A lower bound worked in full for dithioglyoxal (SCHCHS) with its S1–C1–C2–S2 dihedral at 120°, (4e, 4o)

The model geometry is planar C2h, with these bond lengths in Å: C1–S1, C2–S2 1.62; C1–C2 1.46; C1–H1, C2–H2 1.10. Angles: S1–C1–C2 123°, H1–C1–C2 115°. Dihedral: S1–C1–C2–S2 180°. From there the two halves turn rigidly about C1–C2, until the dihedral S1–C1–C2–S2 is 120°. H is the Coulomb Hamiltonian of 4 electrons in the 4 natural orbitals of a ¹A CASSCF/6-31G solution, with 21 inner orbitals (11 a, 10 b) kept full.

Orbitals (C2 labels; main atomic weights):
1 (a): π(C–S, C–C); C 2p 50%, S 3p 49%
2 (b): π(C–S); S 3p 65%, C 2p 34%
3 (a): π*(C–S); S 3p 52%, C 2p 47%
4 (b): π*(C–S, C–C); C 2p 63%, S 3p 36%

With E_pq = Σ_σ a†_pσ a_qσ, and leaving out the constant energy of the nuclei and inner orbitals, H = Σ h_pq E_pq + ½ Σ (pq|rs)(E_pq E_rs − δ_qr E_ps). The integrals below, rounded to whole millihartrees (mEh), define this finite model, whose lower bounds say nothing about the continuum. Those not related to them by permutation symmetry are zero.
h₁₁ = −1248, h₂₂ = −1178, h₃₃ = −1035, h₄₄ = −989, h₁₃ = 83, h₂₄ = −63
(11|11) = 305, (22|22) = 290, (33|33) = 312, (44|44) = 338, (11|22) = 293, (11|33) = 305, (11|44) = 315, (22|33) = 295, (22|44) = 299, (33|44) = 320
(12|12) = 104, (13|13) = 74, (14|14) = 59, (23|23) = 66, (24|24) = 68, (34|34) = 105
(11|13) = −35, (11|24) = 32, (12|14) = −2, (12|23) = 35, (12|34) = −100, (13|22) = −10, (13|24) = −70, (13|33) = −30, (13|44) = −52, (14|23) = −56, (14|34) = −12, (22|24) = 10, (23|34) = −21, (24|33) = 27, (24|44) = 49

Enclose its lowest singlet energy E by a trial state and a certificate short enough to check.

Energy bounds are rounded outwards (lower ones down, upper ones up), and floors on eigenvalues and the certificate's constant are rounded down. Gaps come from the printed energies.

The determinant Φ with occupations |2200⟩ has E₀ = 2h₁₁ + 2h₂₂ + (11|11) + (22|22) + 4(11|22) − 2(12|12) = −3293. These orthogonal functions have its spin:
E₃₁E₄₂Φ, with squared norm 4 and coupling to Φ 4(13|24) − 2(14|23) = −168
E₃₂²Φ/2, with coupling to Φ (23|23) = 66, lies −2h₂₂ + 2h₃₃ − (22|22) + (33|33) − 4(11|22) + 4(11|33) + 2(12|12) − 2(13|13) = 416 above it
E₄₁²Φ/2, with coupling to Φ (14|14) = 59
E₃₁²Φ/2, with coupling to Φ (13|13) = 74
E₃₁²E₄₂²Φ/4, with coupling to Φ 0
On Φ and these, H − E₀ has the lower triangle [0; −168, 2580; 66, 312, 416; 59, 312, 0, 647; 74, −80, 104, 105, 517; 0, −168, 59, 66, 68, 965]. The coefficients 1, 0.1, −0.2, −0.12, −0.06, 0.04 give E ≤ −3293 − 46.126/1.0996 ≤ −3334.94. Full CI, which is numerically exact, gives E ≤ −3360.888, so the correlation energy E₀ − E is 67.888 mEh.

On 4 electrons, H is a sum over pairs of K = (h + h′)/3 + v, where h and h′ act on the pair's two electrons and v is their repulsion. A singlet has on average 3 singlet and 3 triplet pairs. Each costs at least K's lowest eigenvalue for its spin (the D condition). The normalized pair 11 has 2×(−1248)/3 + 305 = −527.0, and 12 has (−1248 − 1178)/3 + 293 ± 104. Here are K's blocks, as rounded lower triangles, each with a floor on its eigenvalues that was proved by exact elimination.
Singlet 11, 13, 22, 24, 33, 44: [−527.0; −10.4, −382.0; 104.0, 49.5, −495.3; −2.8, −156.0, −15.6, −355.3; 74.0, −3.3, 66.0, −29.7, −378.0; 59.0, −17.0, 68.0, 39.6, 105.0, −321.3] ≥ −625.3
Singlet 12, 14, 23, 34: [−411.7; 9.0, −371.7; 52.7, −170.0, −376.7; −126.0, −36.3, −15.0, −249.7] ≥ −557.7
Triplet 12, 14, 23, 34: [−619.7; 13.0, −489.7; 17.3, −30.0, −508.7; −14.0, −12.3, −27.0, −459.7] ≥ −625.1
Triplet 13, 24: [−530.0; −44.0, −491.3] ≥ −558.8
So E ≥ −3×625.3 − 3×625.1 = −3751.2, a gap of 575% of the correlation energy.

Holes give the Q condition. The full shell has the Fock elements F₁₁ = −1248 + 305 + 2×293 − 104 + 2×305 − 74 + 2×315 − 59 = 646, F₂₂ = −1178 + 290 + 2×293 − 104 + 2×295 − 66 + 2×299 − 68 = 648, F₃₃ = −1035 + 312 + 2×305 − 74 + 2×295 − 66 + 2×320 − 105 = 872, F₄₄ = −989 + 338 + 2×315 − 59 + 2×299 − 68 + 2×320 − 105 = 985, F₁₃ = −129 and F₂₄ = 137, and the energy tr(h + F) = −1299. Its 4 holes have −F for h and the same repulsion, and form 3 singlet and 3 triplet pairs.
Singlet 11, 13, 22, 24, 33, 44: [−125.7; 11.3, −127.0; 104.0, 49.5, −142.0; −2.8, −156.0, −50.4, −177.3; 74.0, 18.4, 66.0, −29.7, −269.3; 59.0, −17.0, 68.0, 4.7, 105.0, −318.7] ≥ −406.1
Singlet 12, 14, 23, 34: [−34.3; −15.7, −169.7; 68.0, −170.0, −145.7; −126.0, −21.0, −39.7, −194.0] ≥ −340.5
Triplet 12, 14, 23, 34: [−242.3; −11.7, −287.7; 2.0, −30.0, −277.7; −14.0, 3.0, −2.3, −404.0] ≥ −405.3
Triplet 13, 24: [−275.0; −44.0, −313.3] ≥ −342.2
So E ≥ −1299 − 3×406.1 − 3×405.3 = −3733.2, a gap of 548%.

Subtracting squares first does better. Let γ_pq = ⟨E_pq⟩ and Γ_pq,rs = Σ_στ ⟨a†_pσ a†_qτ a_sτ a_rσ⟩ = Γ_qp,sr = Γ_rs,pq in a real state, so that ⟨H⟩ = Σ h_pq γ_pq + ½ Σ (pr|qs) Γ_pq,rs. ‖B‖² is ⟨B†B⟩ summed over any spin components, P†_pq = a†_p↑a†_q↓ + a†_q↑a†_p↓ (one term if p = q), and σ_pq = a†_p σ a_q with Pauli's matrices.
s₁ = ‖P†₂₂ + 0.87P†₁₁ + 0.3P†₃₃ + 0.22P†₄₄‖² = 1.8953 − 0.7569γ₁₁ − γ₂₂ − 0.09γ₃₃ − 0.0484γ₄₄ + 0.37845Γ₁₁,₁₁ + 0.5Γ₂₂,₂₂ + 0.045Γ₃₃,₃₃ + 0.0242Γ₄₄,₄₄ + 0.87Γ₁₁,₂₂ + 0.261Γ₁₁,₃₃ + 0.1914Γ₁₁,₄₄ + 0.3Γ₂₂,₃₃ + 0.22Γ₂₂,₄₄ + 0.066Γ₃₃,₄₄
s₂ = ‖P†₁₂ + P†₂₃ − 0.62P†₁₄ − 0.28P†₃₄‖² = 4.9256 − 1.3844γ₁₁ − 2γ₂₂ − 1.0784γ₃₃ − 0.4628γ₄₄ − 2.3472γ₁₃ + 1.8γ₂₄ + Γ₁₂,₁₂ + Γ₁₂,₂₁ + 0.3844Γ₁₄,₁₄ + 0.3844Γ₁₄,₄₁ + Γ₂₃,₂₃ + Γ₂₃,₃₂ + 0.0784Γ₃₄,₃₄ + 0.0784Γ₃₄,₄₃ − 1.24Γ₁₂,₁₄ + 2Γ₁₂,₂₃ + 2Γ₁₂,₃₂ − 0.56Γ₁₂,₃₄ − 1.24Γ₁₂,₄₁ − 0.56Γ₁₂,₄₃ − 1.24Γ₁₄,₂₃ − 1.24Γ₁₄,₃₂ + 0.3472Γ₁₄,₃₄ + 0.3472Γ₁₄,₄₃ − 0.56Γ₂₃,₃₄ − 0.56Γ₂₃,₄₃
s₃ = ‖P†₁₂ + 0.76P†₁₄ − 0.6P†₂₃ − 0.26P†₃₄‖² = 4.0104 − 1.5776γ₁₁ − 1.36γ₂₂ − 0.4276γ₃₃ − 0.6452γ₄₄ + 1.5952γ₁₃ − 1.832γ₂₄ + Γ₁₂,₁₂ + Γ₁₂,₂₁ + 0.5776Γ₁₄,₁₄ + 0.5776Γ₁₄,₄₁ + 0.36Γ₂₃,₂₃ + 0.36Γ₂₃,₃₂ + 0.0676Γ₃₄,₃₄ + 0.0676Γ₃₄,₄₃ + 1.52Γ₁₂,₁₄ − 1.2Γ₁₂,₂₃ − 1.2Γ₁₂,₃₂ − 0.52Γ₁₂,₃₄ + 1.52Γ₁₂,₄₁ − 0.52Γ₁₂,₄₃ − 0.912Γ₁₄,₂₃ − 0.912Γ₁₄,₃₂ − 0.3952Γ₁₄,₃₄ − 0.3952Γ₁₄,₄₃ + 0.312Γ₂₃,₃₄ + 0.312Γ₂₃,₄₃
s₄ = ‖P†₁₃ + 0.91P†₂₂ − 0.68P†₂₄ + 0.14P†₃₃‖² = 3.7725 − γ₁₁ − 1.2905γ₂₂ − 1.0196γ₃₃ − 0.4624γ₄₄ − 0.28γ₁₃ + 1.2376γ₂₄ + Γ₁₃,₁₃ + Γ₁₃,₃₁ + 0.41405Γ₂₂,₂₂ + 0.4624Γ₂₄,₂₄ + 0.4624Γ₂₄,₄₂ + 0.0098Γ₃₃,₃₃ + 1.82Γ₁₃,₂₂ − 1.36Γ₁₃,₂₄ + 0.28Γ₁₃,₃₃ − 1.36Γ₁₃,₄₂ − 1.2376Γ₂₂,₂₄ + 0.1274Γ₂₂,₃₃ − 0.1904Γ₂₄,₃₃
s₅ = ‖E₂₄ − 0.86E₁₃ − 0.35E₃₁ + 0.29E₄₂‖² = 0.1225γ₁₁ + 0.0841γ₂₂ + 0.7396γ₃₃ + γ₄₄ + 0.8621Γ₁₃,₃₁ + 1.0841Γ₂₄,₄₂ + 0.602Γ₁₁,₃₃ − 1.1988Γ₁₂,₃₄ − 1.923Γ₁₄,₃₂ + 0.58Γ₂₂,₄₄
s₆ = ‖σ₁₁ − 0.65σ₁₃‖² = 3γ₁₁ + 1.2675γ₃₃ − 3.9γ₁₃ − 3Γ₁₁,₁₁ − 0.845Γ₁₃,₁₃ − 0.4225Γ₁₃,₃₁ + 3.9Γ₁₁,₁₃
s₇ = ‖E₁₄ − 0.52E₂₃ + 0.17E₄₁‖² = 0.0289γ₁₁ + 0.2704γ₃₃ + γ₄₄ + 1.0289Γ₁₄,₄₁ + 0.2704Γ₂₃,₃₂ + 0.34Γ₁₁,₄₄ − 0.1768Γ₁₂,₄₃ − 1.04Γ₁₃,₄₂
s₈ = ‖P†₁₁ − 0.88P†₂₂ + 0.07P†₄₄ − 0.02P†₃₃‖² = 1.7797 − γ₁₁ − 0.7744γ₂₂ − 0.0004γ₃₃ − 0.0049γ₄₄ + 0.5Γ₁₁,₁₁ + 0.3872Γ₂₂,₂₂ + 0.0002Γ₃₃,₃₃ + 0.00245Γ₄₄,₄₄ − 0.88Γ₁₁,₂₂ − 0.02Γ₁₁,₃₃ + 0.07Γ₁₁,₄₄ + 0.0176Γ₂₂,₃₃ − 0.0616Γ₂₂,₄₄ − 0.0014Γ₃₃,₄₄

In ⟨H⟩ − 110.9s₁ − 57s₂ − 40s₃ − 40s₄ − 25s₅ − 4.3s₆ − 20.8s₇ − 0.7s₈, these coefficients change:
constant: −1.8953×110.9 − 4.9256×57 − 4.0104×40 − 3.7725×40 − 1.7797×0.7 ≥ −803.51
γ₁₁: −1248 + 0.7569×110.9 + 1.3844×57 + 1.5776×40 + 40 − 0.1225×25 − 3×4.3 − 0.0289×20.8 + 0.7 ≈ −997.91
γ₂₂: −1178 + 110.9 + 2×57 + 1.36×40 + 1.2905×40 − 0.0841×25 + 0.7744×0.7 ≈ −848.64
γ₃₃: −1035 + 0.09×110.9 + 1.0784×57 + 0.4276×40 + 1.0196×40 − 0.7396×25 − 1.2675×4.3 − 0.2704×20.8 + 0.0004×0.7 ≈ −935.23
γ₄₄: −989 + 0.0484×110.9 + 0.4628×57 + 0.6452×40 + 0.4624×40 − 25 − 20.8 + 0.0049×0.7 ≈ −958.75
γ₁₃: 166 + 2.3472×57 − 1.5952×40 + 0.28×40 + 3.9×4.3 ≈ 263.95
γ₂₄: −126 − 1.8×57 + 1.832×40 − 1.2376×40 ≈ −204.82
Γ₁₁,₁₁: 152.5 − 0.37845×110.9 + 3×4.3 − 0.5×0.7 ≈ 123.08
Γ₁₂,₁₂: 293 − 57 − 40 = 196
Γ₁₂,₂₁: 104 − 57 − 40 = 7
Γ₁₃,₁₃: 305 − 40 + 0.845×4.3 ≈ 268.63
Γ₁₃,₃₁: 74 − 40 − 0.8621×25 + 0.4225×4.3 ≈ 14.26
Γ₁₄,₁₄: 315 − 0.3844×57 − 0.5776×40 ≈ 269.99
Γ₁₄,₄₁: 59 − 0.3844×57 − 0.5776×40 − 1.0289×20.8 ≈ −7.42
Γ₂₂,₂₂: 145 − 0.5×110.9 − 0.41405×40 − 0.3872×0.7 ≈ 72.72
Γ₂₃,₂₃: 295 − 57 − 0.36×40 = 223.6
Γ₂₃,₃₂: 66 − 57 − 0.36×40 − 0.2704×20.8 ≈ −11.02
Γ₂₄,₂₄: 299 − 0.4624×40 ≈ 280.5
Γ₂₄,₄₂: 68 − 0.4624×40 − 1.0841×25 ≈ 22.4
Γ₃₃,₃₃: 156 − 0.045×110.9 − 0.0098×40 − 0.0002×0.7 ≈ 150.62
Γ₃₄,₃₄: 320 − 0.0784×57 − 0.0676×40 ≈ 312.83
Γ₃₄,₄₃: 105 − 0.0784×57 − 0.0676×40 ≈ 97.83
Γ₄₄,₄₄: 169 − 0.0242×110.9 − 0.00245×0.7 ≈ 166.31
Γ₁₁,₁₃: −70 − 3.9×4.3 = −86.77
Γ₁₁,₂₂: 104 − 0.87×110.9 + 0.88×0.7 ≈ 8.13
Γ₁₁,₃₃: 74 − 0.261×110.9 − 0.602×25 + 0.02×0.7 ≈ 30.02
Γ₁₁,₄₄: 59 − 0.1914×110.9 − 0.34×20.8 − 0.07×0.7 ≈ 30.65
Γ₁₂,₁₄: 64 + 1.24×57 − 1.52×40 = 73.88
Γ₁₂,₂₃: 70 − 2×57 + 1.2×40 = 4
Γ₁₂,₃₂: −20 − 2×57 + 1.2×40 = −86
Γ₁₂,₃₄: −140 + 0.56×57 + 0.52×40 + 1.1988×25 = −57.31
Γ₁₂,₄₁: −4 + 1.24×57 − 1.52×40 = 5.88
Γ₁₂,₄₃: −112 + 0.56×57 + 0.52×40 + 0.1768×20.8 ≈ −55.6
Γ₁₃,₂₂: 70 − 1.82×40 = −2.8
Γ₁₃,₂₄: −200 + 1.36×40 = −145.6
Γ₁₃,₃₃: −60 − 0.28×40 = −71.2
Γ₁₃,₄₂: −112 + 1.36×40 + 1.04×20.8 ≈ −35.97
Γ₁₄,₂₃: −200 + 1.24×57 + 0.912×40 = −92.84
Γ₁₄,₃₂: −140 + 1.24×57 + 0.912×40 + 1.923×25 ≈ 15.24
Γ₁₄,₃₄: −104 − 0.3472×57 + 0.3952×40 ≈ −107.98
Γ₁₄,₄₃: −24 − 0.3472×57 + 0.3952×40 ≈ −27.98
Γ₂₂,₂₄: 20 + 1.2376×40 ≈ 69.5
Γ₂₂,₃₃: 66 − 0.3×110.9 − 0.1274×40 − 0.0176×0.7 ≈ 27.62
Γ₂₂,₄₄: 68 − 0.22×110.9 − 0.58×25 + 0.0616×0.7 ≈ 29.15
Γ₂₃,₃₄: −42 + 0.56×57 − 0.312×40 = −22.56
Γ₂₃,₄₃: 54 + 0.56×57 − 0.312×40 = 73.44
Γ₂₄,₃₃: −42 + 0.1904×40 ≈ −34.38
Γ₃₃,₄₄: 105 − 0.066×110.9 + 0.0014×0.7 ≈ 97.68
Sharing each, unrounded, among its equal moments gives new integrals, and a new K.
Singlet 11, 13, 22, 24, 33, 44: [−419.11; 0.86, −361.48; 8.13, −1.98, −420.33; −2.83, −90.78, 0.87, −299.56; 30.02, 11.87, 27.62, −24.31, −322.25; 30.65, −16.97, 29.15, 21.02, 97.68, −306.53] ≥ −428.07
Singlet 12, 14, 23, 34: [−412.52; 5.74, −389.65; 2.99, −38.80, −382.05; −56.46, −23.99, −8.70, −220.67] ≥ −427.99
Triplet 12, 14, 23, 34: [−426.52; −0.14, −374.82; 1.01, −54.04, −360.00; −0.85, 3.99, −13.86, −416.32] ≥ −426.60
Triplet 13, 24: [−390.01; −54.82, −344.36] ≥ −426.57
So E ≥ −803.51 − 3×428.07 − 3×426.60 = −3367.52, a gap of 9.8%, and with the short trial state −3367.52 ≤ E ≤ −3334.94.

What each square buys, with the weights optimized afresh each time:
square | E ≥ with those up to it | E ≥ with all but it
s₁ | −3599 | −3538.5
s₂ | −3517.6 | −3544.2
s₃ | −3432.9 | −3438.1
s₄ | −3407.6 | −3397.3
s₅ | −3390.3 | −3391.1
s₆ | −3370.0 | −3390.3
s₇ | −3367.4 | −3369.5
s₈ | −3367.0 | −3367.4

A semidefinite program over all squares of aa, a†a† and a†a (DQG) certifies −3361.442 (a gap of 0.82%, in 0.03 s). Adding T1 and T2′, the sums of two squares of cubic operators whose three-electron terms cancel, gives −3360.889 (exact but for rounding).